A waveguide of width 4 with one bulge

x | 0 | 6 | 7 | 9 | 15 | 17 | 19
ceiling | 4 | 5 | 8 | 7 | 5 | 2 | 4
floor | 0 | 0 | 0 | 0 | 0 | 0 | 0

Two hard walls run straight between these heights, and level beyond them. Bound the eigenvalues λₙ of −∇² below the continuum.

Bounds are rounded outwards (lower ones down, upper ones up), and all levels with the potential V are rounded down. Gaps and percentages come from the printed numbers.

The continuum's edge is π²/16 = 0.6168503. A cross-section of width w costs at least V = π²/w², so the lowest level of −f″ + Vf is a lower bound. Trial states f(x) times the local transverse ground state instead see W = V + (π²(a² + ab + b²)/3 + (a − b)²/4)/w², where a and b are the floor's and ceiling's slopes. So every level of −f″ + Wf is an upper bound (Born–Huang).

x | w | a, b | Ww²
0 to 6 | 4 to 5 | 0, 1/6 | 109π²/108 + 1/144 = 9.968
6 to 7 | 5 to 8 | 0, 3 | 4π² + 9/4 = 41.73
7 to 9 | 8 to 7 | 0, −1/2 | 13π²/12 + 1/16 = 10.75
9 to 15 | 7 to 5 | 0, −1/3 | 28π²/27 + 1/36 = 10.26
15 to 17 | 5 to 2 | 0, −3/2 | 7π²/4 + 9/16 = 17.83
17 to 19 | 2 to 4 | 0, 1 | 4π²/3 + 1/4 = 13.41

At the energy edge − κ², the solution that decays on the left starts with f′/f = κ. By Sturm, a level lies lower exactly if f has a node or ends with f′/f < −κ. In unit steps, integrate with each step's least V at κ = 0.6, and with its largest W at κ = 0.49. The integration carries unrounded values.

to x | w there | least V | f′/f | largest W | f′/f
1 | 25/6 | 0.568 | 0.572 | 0.623 | 0.494
2 | 13/3 | 0.526 | 0.537 | 0.574 | 0.464
3 | 9/2 | 0.487 | 0.501 | 0.531 | 0.424
4 | 14/3 | 0.453 | 0.466 | 0.492 | 0.380
5 | 29/6 | 0.422 | 0.432 | 0.458 | 0.335
6 | 5 | 0.395 | 0.399 | 0.427 | 0.289
7 | 8 | 0.154 | 0.207 | 1.669 | 1.006
8 | 15/2 | 0.154 | 0.083 | 0.191 | 0.390
9 | 7 | 0.175 | −0.001 | 0.219 | 0.158
10 | 20/3 | 0.201 | −0.057 | 0.231 | 0.004
11 | 19/3 | 0.222 | −0.098 | 0.256 | −0.121
12 | 6 | 0.246 | −0.121 | 0.285 | −0.247
13 | 17/3 | 0.274 | −0.117 | 0.320 | −0.407
14 | 16/3 | 0.307 | −0.077 | 0.361 | −0.716
15 | 5 | 0.347 | 0.012 | 0.411 | −2.341
16 | 7/2 | 0.395 | 0.142 | 1.456 | node
17 | 2 | 0.806 | 0.543 | 4.459 | –
18 | 3 | 1.097 | 0.844 | 3.352 | –
19 | 4 | 0.617 | 0.664 | 1.490 | –

The first ends above −0.6 with no node, so no level is below 0.2568. The second has a node, so λ₁ ≤ 0.3768. These and finer steps give these levels, where with V only the first is a bound:

step | levels with V | with W
1 | 0.2688, 0.4463, 0.5945 | 0.3719, 0.6044
1/4 | 0.2830, 0.4700, 0.61015 | 0.3478, 0.5775
1/32 | 0.2878, 0.4776, 0.61334 | 0.3416, 0.5671

Cutting off a lead 1.5 widths down with a Robin wall of coefficient κ leaves a tail that costs at least its threshold minus κ². So λₙ is at least the smaller of that and the cut region's n-th level, which finite elements bound by Lehmann–Goerisch. The same functions, with tails that decay at the rate κ, give upper bounds. Binding is the edge minus the upper bound.

n | κ | lower | upper | binding/edge | gap/binding
1 | 0.549 | 0.315280 | 0.315285 | 48.9% | 0.0017%
2 | 0.3222 | 0.512983 | 0.512995 | 16.8% | 0.012%

Neumann cuts at x = 0 and 19 leave level 3 at or above 0.6210, so exactly two levels lie below the edge. Of the binding energies of the first two, in steps of 1/32, V gives 109% and 134%, and W gives 91% and 48%. The stepped V also has one spurious level.